Enclosing the natural occupation numbers of ozone

Ozone, O₃, lies in the yz plane, with z pointing from O along the bisector of its two equal bonds. It has O–O′ = 1.25 Å and ∠O′OO′ = 118°. Ĥ is the Coulomb Hamiltonian of 16 electrons (8 more are frozen) in 11 orbitals: 2b₂² 4a₁² 5a₁² 3b₂² 1b₁² 4b₂² 6a₁² 1a₂² of Hartree–Fock (RHF) in cc-pVDZ, and the 3 virtual combinations closest to the STO-3G space. Its rounded integrals define a finite-basis problem, not the continuum one. Energies are in mEh, with totals counted from E(RHF) = −224.273 Eh. The Fock levels are 2b₂ −1450 (73% on O′), 4a₁ −1084 (61% on O′), 5a₁ −840 (52% on O′), 3b₂ −802 (73% on O′), 1b₁ −795 (61% on O), 4b₂ −559 (99% on O′), 6a₁ −542 (81% on O′), 1a₂ −483 (100% on O′), 2b₁ 5 (61% on O′), 7a₁ 425 (64% on O′) and 5b₂ 531 (55% on O′). Percentages are uncertified weights of orbitals on sets of like atoms and, below, of vectors in excitations i → a of the RHF determinant (only the largest are listed).

ψ is the lowest of 2351 ¹A₁ states (in C₂v), and n₁ ≥ … ≥ n₁₁ are the eigenvalues of its spin-summed one-electron density matrix. Given sharp floors L under its energy and β under the next level, bound them from the energies E and occupations of trial states φ: Ritz vectors in the Hartree–Fock determinant's Krylov spaces. Bounds are rounded outwards. Widths are taken from the printed bounds; other table entries, intermediate steps and diagnostics use unrounded values.

As an exception, sums of occupations come from their rounded bounds. The margin (±) from Weyl's inequality is rounded up.

The second ¹A₁ level (57% 6a₁² → 2b₁²), rounded down, is β = 15. A verified Cholesky factorization of Ĥ − β plus a rank-one term proves that only ψ lies below it (this step needs the whole matrix, and is not timed below). A converged Temple bound gives L ≈ −205.9104. By Eckart, the angle between φ and ψ has sin²θ ≤ (E − L)/(β − L). Half of any orbital's occupation is a probability, sin²α, and no measurement separates two states by more than their angle, so α moves by at most θ. By min–max this holds for each n_k.

Krylov 4 lies 11.705 above L, so θ ≤ arcsin √(11.705/220.910) ≈ 0.2323. Its n₉ = 0.1424 has α = 0.2701, so ψ's lies between 2 sin²(0.2701 − θ) and 2 sin²(0.2701 + θ), in [0.002, 0.464]. Its n₈ = 1.9079 has α = 1.3546, so ψ's lies between 2 sin²(1.3546 − θ) and 2, in [1.623, 2]. Weyl's inequality with the trace distance gives only n₉ = 0.1424 ± 0.461, which does not even prove it positive. The last column divides by the uncertified true n₉ = 0.222.
φ | dimension | ms to find φ | E − L | θ ≤ | true θ (uncertified) | n₈ of φ | of ψ | n₉ of φ | of ψ | width/n₉
RHF | 1 | <0.1 | 206 | 1.31 | 0.43 | 2 | [0.135, 2] | 0 | [0, 1.865] | 8.4
Krylov 2 | 2 | 10 | 48.4 | 0.488 | 0.27 | 1.9552 | [1.291, 2] | 0.0595 | [0, 0.754] | 3.4
Krylov 4 | 4 | 21 | 11.7 | 0.233 | 0.16 | 1.9079 | [1.623, 2] | 0.1424 | [0.002, 0.464] | 2.1
Krylov 6 | 6 | 30 | 3.91 | 0.134 | 0.089 | 1.8598 | [1.694, 1.964] | 0.1886 | [0.063, 0.372] | 1.4
Krylov 8 | 8 | 39 | 0.894 | 0.0637 | 0.036 | 1.8303 | [1.752, 1.895] | 0.2130 | [0.141, 0.298] | 0.71
Krylov 12 | 12 | 58 | 0.0273 | 0.0112 | 0.0066 | 1.8191 | [1.806, 1.832] | 0.2207 | [0.206, 0.235] | 0.13
Krylov 16 | 16 | 76 | 0.00107 | 0.00220 | 0.0014 | 1.8180 | [1.8154, 1.8205] | 0.2215 | [0.2187, 0.2243] | 0.025

With Krylov 16's θ ≤ 0.00220:
occupation | φ's natural orbital | in φ | α | in ψ
n₁ | 83% 2b₂ | 1.9978 | 1.5374 | [1.99746, 1.99806]
n₂ | 67% 4a₁ | 1.9970 | 1.5322 | [1.99666, 1.99735]
n₃ | 80% 4b₂ | 1.9925 | 1.5095 | [1.9919, 1.9931]
n₄ | 36% 5a₁ | 1.9911 | 1.5041 | [1.9905, 1.9917]
n₅ | 54% 6a₁ | 1.9661 | 1.4402 | [1.9649, 1.9673]
n₆ | 100% 1b₁ | 1.9635 | 1.4352 | [1.9622, 1.9647]
n₇ | 65% 3b₂ | 1.9513 | 1.4141 | [1.9499, 1.9527]
n₈ | 100% 1a₂ | 1.8180 | 1.2643 | [1.8154, 1.8205]
n₉ | 100% 2b₁ | 0.2215 | 0.3392 | [0.2187, 0.2243]
n₁₀ | 100% 7a₁ | 0.0529 | 0.1634 | [0.0514, 0.0544]
n₁₁ | 100% 5b₂ | 0.0485 | 0.1563 | [0.0471, 0.0499]

The weak occupations, from n₉ on, add up to [0.317, 0.329], while 16 less the others gives [0.314, 0.332]. Between 0.02 and 1.98, a common rule for choosing active orbitals, lie n₅ to n₁₁, and provably no others. Lowering L by 0.1 would widen n₉ to [0.195, 0.250], by 1 to [0.144, 0.313] and by 10 to [0.033, 0.545].

Varying O–O′, with new orbitals, Krylov 16 gives:
O–O′ | E − L | β − L | θ ≤ | n₈ of φ | of ψ | n₉ of φ | of ψ
1.10 Å | 0.000250 | 332 | 0.000869 | 1.8952 (1a₂) | [1.8943, 1.8960] | 0.1309 (2b₁) | [0.1300, 0.1318]
1.25 Å | 0.00107 | 221 | 0.00220 | 1.8180 (1a₂) | [1.8154, 1.8205] | 0.2215 (2b₁) | [0.2187, 0.2243]
1.50 Å | 0.0470 | 112 | 0.0205 | 1.6326 (1a₂) | [1.600, 1.664] | 0.4364 (2b₁) | [0.403, 0.471]
1.70 Å | 1.00 | 61 | 0.129 | 1.4741 (1a₂) | [1.234, 1.683] | 0.6441 (2b₁) | [0.417, 0.894]
2.00 Å | – | – | no bound | – | – | – | –

So n₉ rises at each step up to 1.50 Å.